Local energies of the spin-3/2 Ising comb with a field along x

Each cell n ∈ ℤ has spins aₙ and bₙ of length 3/2 (ħ = 1), and

H = Σₙ [aᶻₙaᶻₙ₊₁ + aᶻₙbᶻₙ − 3 (aˣₙ + bˣₙ)].

Bound the ground-state energy per cell, e, by Barta's inequality with Jastrow functions.

Bounds are rounded outwards (lower ones down, upper ones and ⟨H⟩ up), but a fraction's decimal after ≈ is rounded to the nearest. Gaps come from the printed bounds.

No off-diagonal element in the z basis is positive. The ground state is then nonnegative, so for any ψ > 0, e is an average of the local energy Hψ/ψ per cell over configurations, and at least its minimum. For spins of length s and z component m, put ψ = φ Π √binomial(2s, s + m). A step from m to m ± 1 then contributes s ∓ m in place of a square root. A pattern lists the sites in the order a₁, b₁, a₂, … and repeats. Single and double arrows are m = ±½ and ±3/2.

For φ = 1 the local energy is −4.5 on ⇑⇑, −6 on ⇑↑, −7.5 on ⇑↓, −9 on ⇑⇓, −9.5 on ↑⇓ and −13.5 on ⇑⇓⇓⇑, and a search of all patterns finds nothing lower than −13.5.

For φ = Πₙ u^((aᶻₙ)²) v^((bᶻₙ)²), lowering aᶻₙ multiplies φ by u^(−2aᶻₙ + 1); lowering bᶻₙ, by v^(−2bᶻₙ + 1) (with the values before the move).

pattern | local energy | at u = 5/4, v = 7/6
⇑⇑ | 4.5 − 4.5(u⁻² + v⁻²) | −1.6861
⇑↑ | −4.5u⁻² − 1.5v² | −4.9217
⇑↓ | −1.5 − 4.5u⁻² − 1.5v² | −6.4217
⇑⇓ | −4.5(u⁻² + v⁻²) | −6.1861
⇑↓⇓↑ | −6 − 4.5u⁻² − 1.5v² | −10.9217
⇑⇓⇓⇑ | −4.5 − 4.5(u⁻² + v⁻²) | −10.6861
↑↓↓↑ | −6.5 − 1.5(v² + u²) | −10.8854

Each piece of the local energy depends on at most three consecutive spins, so a configuration is a path through overlapping words, and the lowest is a cycle. The table shows a few, including the lowest from a search of them all, the pattern ⇑↓⇓↑, so e ≥ −6553/600 ≈ −10.9217.

A matrix-product state of bond dimension 32 gives e ≤ −9.254. Each row below optimizes one factor for every product of z components of its type and of even degree. Distances count places in the order above. The factors printed above were simplified, so a row of the same type can do better. A gap is the distance to −9.254 as a fraction of |e| ≈ 9.254.

products | factors | e ≥ | gap | some lowest patterns | ⟨H⟩ in ψ | time
one site | 2 | −10.815 | 17% | ⇑↓⇓↑, ⇑⇓⇓⇑, ↑↓↓↑ | −8.641 | 0.01 s
pairs, distance ≤ 1 | 4 | −10.101 | 9.2% | ⇑↑⇓↓, ⇑↓⇓↑, ↑↓↓↑ | −8.918 | 0.02 s
pairs, distance ≤ 2 | 6 | −9.508 | 2.7% | ↑↓⇓↑, ⇑↑⇓↑↑⇓↓↓, ⇑↓↓⇑↑↑⇓⇓ | −9.234 | 0.05 s
pairs, distance ≤ 3 | 8 | −9.469 | 2.3% | ⇑↑⇓↓, ⇑↓↓⇑, ⇑⇓↓↓ | not computed | 0.4 s
degree ≤ 4, distance ≤ 1 | 10 | −10.062 | 8.7% | ⇑⇑⇓⇓, ⇑↑⇓↓, ⇑↓⇓↑ | −8.922 | 0.2 s
degree ≤ 4, distance ≤ 2 | 24 | −9.431 | 1.9% | ⇑↓⇓⇑, ⇑↓⇓↑, ⇑⇓⇓⇑ | −9.236 | 4 s

So local energies and that state give −9.431 ≤ e ≤ −9.254. The lower bound comes from the optimized factors of the row “degree ≤ 4, distance ≤ 2”, by a separate certificate that is not printed. For comparison, locally translation-invariant density matrices on three spins give e ≥ −9.392 (0.04 s), a gap of 0.138, which is 1.3 times narrower than the 0.177 of local energies. Altogether, with those density matrices, −9.392 ≤ e ≤ −9.254.